Energy bounds for the spin-½ transverse-field Ising chain with bonds from the substitution A → AB, B → BBBA

An infinite chain has spins Sₙ of length ½ (ħ = 1). A bond of type A adds −0.5 SˣₙSˣₙ₊₁ to H, and one of type B adds −SˣₙSˣₙ₊₁. Each site adds −0.75 Sᶻₙ. The letters are those of the infinite word that A → AB, B → BBBA generates. Bound the ground-state energy per site, e.

Bounds are rounded outwards (lower ones down, upper ones up). Gaps come from the printed bounds.

The word begins ABBBBABBBABBBABBBAABBBBA. The letter counts transform by [[1, 1], [1, 3]], with leading eigenvalue 2 + √2, so A and B have frequencies (2 − √2)/2 and √2/2. Counting longer words in the substituted ones gives theirs likewise. Share each term equally among the windows of three spins that hold it. H is the sum of the windows' operators, so e is at least the mean of their lowest levels.

bonds | frequency | operator | lowest level
AA | (8 − 5√2)/14 | −0.25 Sˣ₁Sˣ₂ − 0.25 Sˣ₂Sˣ₃ − 0.25 Sᶻ₁ − 0.25 Sᶻ₂ − 0.25 Sᶻ₃ | −0.3906
AB | (3 − √2)/7 | −0.25 Sˣ₁Sˣ₂ − 0.5 Sˣ₂Sˣ₃ − 0.25 Sᶻ₁ − 0.25 Sᶻ₂ − 0.25 Sᶻ₃ | −0.4130
BA | (3 − √2)/7 | −0.5 Sˣ₁Sˣ₂ − 0.25 Sˣ₂Sˣ₃ − 0.25 Sᶻ₁ − 0.25 Sᶻ₂ − 0.25 Sᶻ₃ | −0.4130
BB | (−6 + 9√2)/14 | −0.5 Sˣ₁Sˣ₂ − 0.5 Sˣ₂Sˣ₃ − 0.25 Sᶻ₁ − 0.25 Sᶻ₂ − 0.25 Sᶻ₃ | −0.4367

So e ≥ −0.4230.

From above, cut the chain into blocks in symmetrized ground states, so that cut bonds average to zero. For example, open blocks have ground energies −0.760 for A, −0.791 for B, −1.562 for AAB, −1.562 for ABA, −1.594 for ABB, −1.593 for BAB and −1.626 for BBB. Optimized cuts give e ≤ −0.393 for blocks of up to 2 spins, −0.4027 for 4, −0.4054 for 6, −0.4063 for 8, −0.4067 for 10, −0.4069 for 12 and −0.4072 for 14. With up to six, the main blocks are BBB (48% of the spins), ABBBB (25%) and BBBB (10%). After 5 substitutions A and B become blocks of 232 and 560 spins that tile the chain with the frequencies of A and B. On them, matrix-product states of bond dimension 16 have energies of at most −94.631 and −228.514, so the mean energy over the mean length gives e ≤ −0.40803.

In the optimized lower bounds below, each window may pass to the next any operator on their common spins, which can beat the shares printed above. A gap is the distance to −0.40803, as a fraction of |e| ≈ 0.40803.

spins | words | equal shares | gap | optimized | gap | time
3 | 4 | −0.4230 | 3.7% | −0.4154 | 1.8% | 0.1 s
4 | 7 | −0.419 | 2.7% | −0.4106 | 0.63% | 0.4 s
5 | 10 | −0.4160 | 2.0% | −0.40891 | 0.22% | 0.8 s
6 | 13 | −0.4145 | 1.6% | −0.40838 | 0.086% | 7 s

Hence −0.40838 ≤ e ≤ −0.40803. The lower bound comes from the optimized windows of six spins in this table, by a separate certificate that is not printed.